An exciton in a dielectric quantum well

Both carriers lie in the midplane of a slab of width L = 2, with 3/2 times its surroundings' permittivity, so v = 1/r + 2Σ 0.2ⁿ/√(r² + 4n²) over n ≥ 1. In excitonic units the relative motion in the continuum plane has H = −½∇² + V, with V = −v. Enclose E, the third level with angular momentum m = 1.

Bounds are rounded outwards (lower ones down, upper ones up), and coefficients so as to lower each tangent and raise the parabola. Gaps and percentages come from the printed numbers.

On radial functions, with measure r dr, H = −½(d²/dr² + (1/r)d/dr) + 0.5/r² + V. Near 0, v ≈ 1/r + 0.2231, and far out v ≈ 1.5/r − 1.875/r³. Since V ≥ −1.5/r, the Coulomb level with two nodes, n = 7/2, gives E ≥ −1.5²/(2·3.5²) = −9/98. V is convex in 1/r, so it lies above its tangent at r = 8.6, −0.0045 − 1.44/r. Hence E ≥ −0.0045 − 1.44²/(2·3.5²) ≥ −0.0892. V is concave in r², so it lies below the parabola −0.0897 + 0.00004773r² that touches at r = 25. Its frequency is ω = √0.00009546, so E ≤ −0.0897 + 6ω ≤ −0.031.

Some values, each from the unrounded v:
r | r·v | V | tangent | parabola
0.4 | 1.09 | −2.72 | −3.60 | −0.0897
1 | 1.20 | −1.20 | −1.44 | −0.0897
3 | 1.39 | −0.463 | −0.485 | −0.0893
7 | 1.47 | −0.210 | −0.210 | −0.0874
10 | 1.48 | −0.148 | −0.149 | −0.0849
20 | 1.50 | −0.0748 | −0.0765 | −0.0706
30 | 1.50 | −0.0499 | −0.0525 | −0.0467
70 | 1.50 | −0.0214 | −0.0251 | 0.144

Temple's E ≥ ⟨H⟩ − variance/(ρ − ⟨H⟩) needs a floor ρ under all but three levels of m = 1. The tangent at r = 13, with n = 9/2, gives −0.0015 − 1.471²/(2·4.5²) ≥ −0.055. That is used as ρ.

Lehmann's and Ritz's bounds from r (1 + (α − 2/3)r)exp(−αr), with a geometric sequence of α chosen afresh in each row. The moments (uncertified) are Ritz's, and the variance is that of the mixture with the highest Temple bound. Gaps are relative to the binding at the best upper bound.
functions | first α | ratio | ⟨r⟩ | ⟨v⟩ | variance | lower | upper | gap/binding | seconds, given the α
3 | 0.33 | 1.5 | 13.7 | 0.150 | 4.8e-6 | −0.08135 | −0.08115 | 0.0025 | 0.02
4 | 0.3 | 1.3 | 13.6 | 0.156 | 7.3e-6 | −0.08128 | −0.08113 | 0.0018 | 0.02
5 | 0.3 | 1.2 | 13.5 | 0.155 | 1.1e-6 | −0.081234 | −0.081194 | 4.9e-4 | 0.02
7 | 0.3 | 1.2 | 13.5 | 0.155 | 3.2e-7 | −0.081207 | −0.081196 | 1.4e-4 | 0.03
10 | 0.3 | 1.2 | 13.5 | 0.155 | 1.3e-9 | −0.081196641 | −0.081196596 | 5.5e-7 | 0.04

So −0.081196641 ≤ E ≤ −0.081196596. Half of the variance comes from r < 3.0 with three functions, and from r < 2.5 with 10. Relative to the binding energy, the earlier lower bounds fall short of the best upper one by 13% (Coulomb) and 9.9% (tangent).

Some low levels:
m, level | tangent | parabola | lower | upper
0, 1 | −2.224 | −0.701 | −2.215099 | −2.215098
1, 1 | −0.3817 | −0.24 | −0.365553 | −0.365552
0, 2 | −0.3817 | −0.1187 | −0.351325 | −0.351324
2, 1 | −0.1654 | −0.1187 | −0.160804 | −0.160803
1, 2 | −0.1654 | −0.0689 | −0.150655 | −0.150654
0, 3 | −0.1654 | −0.0445 | −0.145617 | −0.145616
So 2p lies at least 0.0142 below 2s, with which 1/r makes it degenerate. The first two s levels' upper bounds give binding energies in the ratio 6.3, against 9 for 1/r.